He⁺ in a spherical cavity with a harmonic potential: local-energy bounds

In atomic units, H = −½∇² − 2/r + 0.03125r² acts in the 3D continuum region r < 3, with ψ = 0 at r = 3. Bound E, the lowest level with ℓ = 2, from both sides. Levels are counted within that sector.

Bounds, including intermediate ones, are rounded outwards (lower ones down, upper ones up). Gaps and shortfalls come from the printed numbers.

The term 0.03125r² is at least 0. Removing the wall at r = 3 lowers every level, to the Coulomb level n = 2 + 1 = 3, so E ≥ −2²/(2·3²) ≥ −0.2223. A share 0.35 of the kinetic energy holds −2/r above its level n = 3, −(2/9)/0.35. The other 0.65 sees the empty cavity, whose lowest level exceeds 1.845, so E ≥ 0.65·1.845 − (2/9)/0.35 ≥ 0.5643. The tangent 2/r ≤ (51/32)/r² + 32/51 turns the empty cavity's Bessel order 5/2 into 7/4. That function's first positive zero exceeds 4.816, so E ≥ 4.816²/18 − 32/51 ≥ 0.6610.

Put r = 3x and write the radial function as r² f(x). On 0 < x < 1,
  Hf = [−16x f″ − 96f′ − (192 − 81x³)f]/(288x).
The boundary condition is f(1) = 0. If f > 0 inside, E lies between the extremes of the local energy e = Hf/f (Barta). For e to stay finite, f needs f′(0) = −2f(0) (the cusp) and f″(1) = −6f′(1).

Degree 3 allows:
  f = (1 − x)(5 − 5x + x²) = 5 − 10x + 6x² − x³,
  f′ = −10 + 12x − 3x²,
  f″ = 12 − 6x,
  288x·Hf = 576x − 768x² + 597x³ − 810x⁴ + 486x⁵ − 81x⁶,
  e = (192 − 64x + 135x² − 135x³ + 27x⁴)/(480 − 480x + 96x²).
Expand both polynomials in x^j(1 − x)^(4 − j):
j | numerator | denominator | ratio
0 | 192 | 480 | 0.40
1 | 704 | 1440 | 0.49
2 | 1095 | 1536 | 0.71
3 | 711 | 672 | 1.06
4 | 155 | 96 | 1.61
The denominators are positive, so f has no other zero and e is a weighted mean of the ratios. Rows 0 and 4, rounded outwards, prove 0.40 ≤ E ≤ 1.62.

Degree 5 does better:
  f = (1 − x)(21 − 21x − 8x² + 16x³ − 5x⁴) = 21 − 42x + 13x² + 24x³ − 21x⁴ + 5x⁵,
  f′ = −42 + 26x + 72x² − 84x³ + 25x⁴,
  f″ = 26 + 144x − 252x² + 100x³,
  288x·Hf = 5152x − 11712x² + 9189x³ − 3370x⁴ + 93x⁵ + 1944x⁶ − 1701x⁷ + 405x⁸,
  e = (5152 − 6560x + 2629x² − 741x³ − 648x⁴ + 1296x⁵ − 405x⁶)/(6048 − 6048x − 2304x² + 4608x³ − 1440x⁴).
Expand both polynomials in x^j(1 − x)^(6 − j):
j | numerator | denominator | ratio
0 | 5152 | 6048 | 0.8519
1 | 24352 | 30240 | 0.8053
2 | 47109 | 58176 | 0.8098
3 | 47215 | 55872 | 0.8451
4 | 24583 | 28800 | 0.8536
5 | 6405 | 7776 | 0.8237
6 | 723 | 864 | 0.8368
Rows 1 and 4, rounded outwards, prove 0.8052 ≤ E ≤ 0.8536. Subdivision sharpens that to 0.8210 ≤ E ≤ 0.8519, with e least near x = 0.30.

The next level in the sector is Δ ≈ 2.48 higher. Polynomials fitted to flatten e about a numerical solution's energy, checked exactly, give:
degree | lower | upper | gap/Δ | seconds
5 | 0.819 | 0.849 | 0.012 | 0.007
7 | 0.83219 | 0.83298 | 3.2e-4 | 0.01
9 | 0.832570 | 0.832600 | 1.2e-5 | 0.01
11 | 0.83258484 | 0.83258549 | 2.6e-7 | 0.02

At E ≈ 0.8326 the eigenfunction's series begins 1 − 2x + 0.644x² + 0.927x³ − 0.436x⁴ − 0.376x⁵, and f/21 begins 1 − 2x + 0.619x² + 1.14x³ − x⁴ + 0.238x⁵. The printed f of degree 5 has ⟨r⟩ ≈ 1.827, against 1.825 for the eigenfunction (both uncertified). Its bounds are 0.012 Δ apart, while its mean energy is only 4.2e-6 Δ above E (from unrounded values). The comparison bounds fall short of the best upper bound by 0.43 Δ (free atom), 0.11 Δ (shared kinetic energy) and 0.069 Δ (inverse-square tangent).

Local-energy bounds on the lowest level at four values of ℓ:
ℓ | lower | upper
0 | −1.9749 | −1.9748
1 | −0.1412 | −0.1411
2 | 0.8325 | 0.8326
3 | 1.8156 | 1.8157
So E lies above the lowest levels of ℓ = 0 and 1, and below every level of ℓ = 3.